Bound states of a waveguide dead end with one lead

· · · · A · ·
· · · · B C ·
← D · · E · ·
· F G H I J K
· L · · M · ·
· · · · N · ·

A to N are unit squares. The arrow continues its row or column to infinity. With hard walls, bound the eigenvalues λₙ of −∇² below the continuum.

Bounds are rounded outwards (lower ones down, upper ones up). Gaps and binding energies come from the printed numbers.

The lead is 1 wide, so the continuum's edge is π² = 9.869604. Hersch's method gives each shared border its own number p, and adds p∫ψ² over that border to the energy on one side and −p∫ψ² on the other, which changes nothing in total. Each piece then separates into intervals with these Robin coefficients at their ends (∞ at walls), and λ₁ is at least the lowest piece's level. The table gives each interval's two coefficients and its ground state, with rounded constants and coordinates measured within the piece, and adds up the exact levels, each rounded down.

piece | x ends: ground state | y ends: ground state | level ≥
A | (∞, ∞): sin(πx) | (−2, ∞): sinh(1.92(1−y)) | 9.86 − 3.67 = 6.19
B | (∞, 2): sin(2.29x) | (−0.3, 2): sin(0.831(1−y) + 0.39) | 5.23 + 0.68 = 5.91
C | (−2, ∞): sinh(1.92(1−x)) | (∞, ∞): sin(πy) | −3.67 + 9.86 = 6.19
D | (2, ∞): sin(2.29(1−x)) | (−0.7, ∞): sin(0.921(1−y)) | 5.23 + 0.84 = 6.07
E | (∞, ∞): sin(πx) | (−1.9, 0.3): cosh(1.96(1−y) + 0.15) | 9.86 − 3.83 = 6.03
F | (∞, 0.8): sin(1.96x) | (2, 0.7): cos(1.41y − 0.96) | 3.83 + 2.00 = 5.83
G | (−0.8, −1.8): cosh(1.97x − 0.43) | (∞, ∞): sin(πy) | −3.90 + 9.86 = 5.96
H | (1.8, −2): cosh(2.00x + 1.5) | (∞, ∞): sin(πy) | −4.02 + 9.86 = 5.84
I | (2, 2): cos(1.72x − 0.86) | (2, 1.9): cos(1.70y − 0.86) | 2.96 + 2.90 = 5.86
J | (−2, 2): exp(−2x) | (∞, ∞): sin(πy) | −4.00 + 9.86 = 5.86
K | (−2, ∞): sinh(1.92(1−x)) | (∞, ∞): sin(πy) | −3.67 + 9.86 = 6.19
L | (∞, ∞): sin(πx) | (∞, −2): sinh(1.92y) | 9.86 − 3.67 = 6.19
M | (∞, ∞): sin(πx) | (2, −2): exp(2y) | 9.86 − 4.00 = 5.86
N | (∞, ∞): sin(πx) | (∞, −2): sinh(1.92y) | 9.86 − 3.67 = 6.19

The lead at D, with p = −2, has π² − 2² ≥ 5.86. So λ₁ ≥ 5.83.

Cutting off a lead 1.5 widths down with a Robin wall of coefficient κ leaves a tail that costs at least its threshold minus κ². So λₙ is at least the smaller of that and the cut region's n-th level, which finite elements bound by Lehmann–Goerisch. The same functions, with tails that decay at the rate κ, give upper bounds. Binding is the edge minus the upper bound.

n | κ | lower | upper | binding/edge | gap/binding
1 | 1.835 | 6.49804 | 6.49834 | 34.2% | 0.0089%
2 | 1.478 | 7.68287 | 7.68302 | 22.2% | 0.0069%
3 | 1.308 | 8.15763 | 8.15780 | 17.3% | 0.0099%

Neumann cuts at the arrows' tails leave level 4 at or above 10.08, so exactly three levels lie below the edge. The maps give the trial probabilities in percent (uncertified), with the sign of ψ, or ± where both signs matter.

n = 1, with under 1% in the lead:
 ·  ·  · <1  ·  ·
 ·  ·  ·  1 <1  ·
<1  ·  ·  9  ·  ·
<1 <1  8 66  8 <1
<1  ·  ·  8  ·  ·
 ·  ·  · <1  ·  ·

n = 2, with 4% in the lead:
  ·   ·   ·  <1   ·   ·
  ·   ·   ·  <1  <1   ·
+21   ·   ·  <1   ·   ·
+55 +13  +1  <1  <1  <1
 +6   ·   ·  <1   ·   ·
  ·   ·   ·  <1   ·   ·

n = 3, with under 1% in the lead:
  ·   ·   ·  +9   ·   ·
  ·   ·   · +65 +14   ·
 <1   ·   ·  +9   ·   ·
 <1  <1  <1  −2  <1  <1
 <1   ·   ·  −1   ·   ·
  ·   ·   ·  <1   ·   ·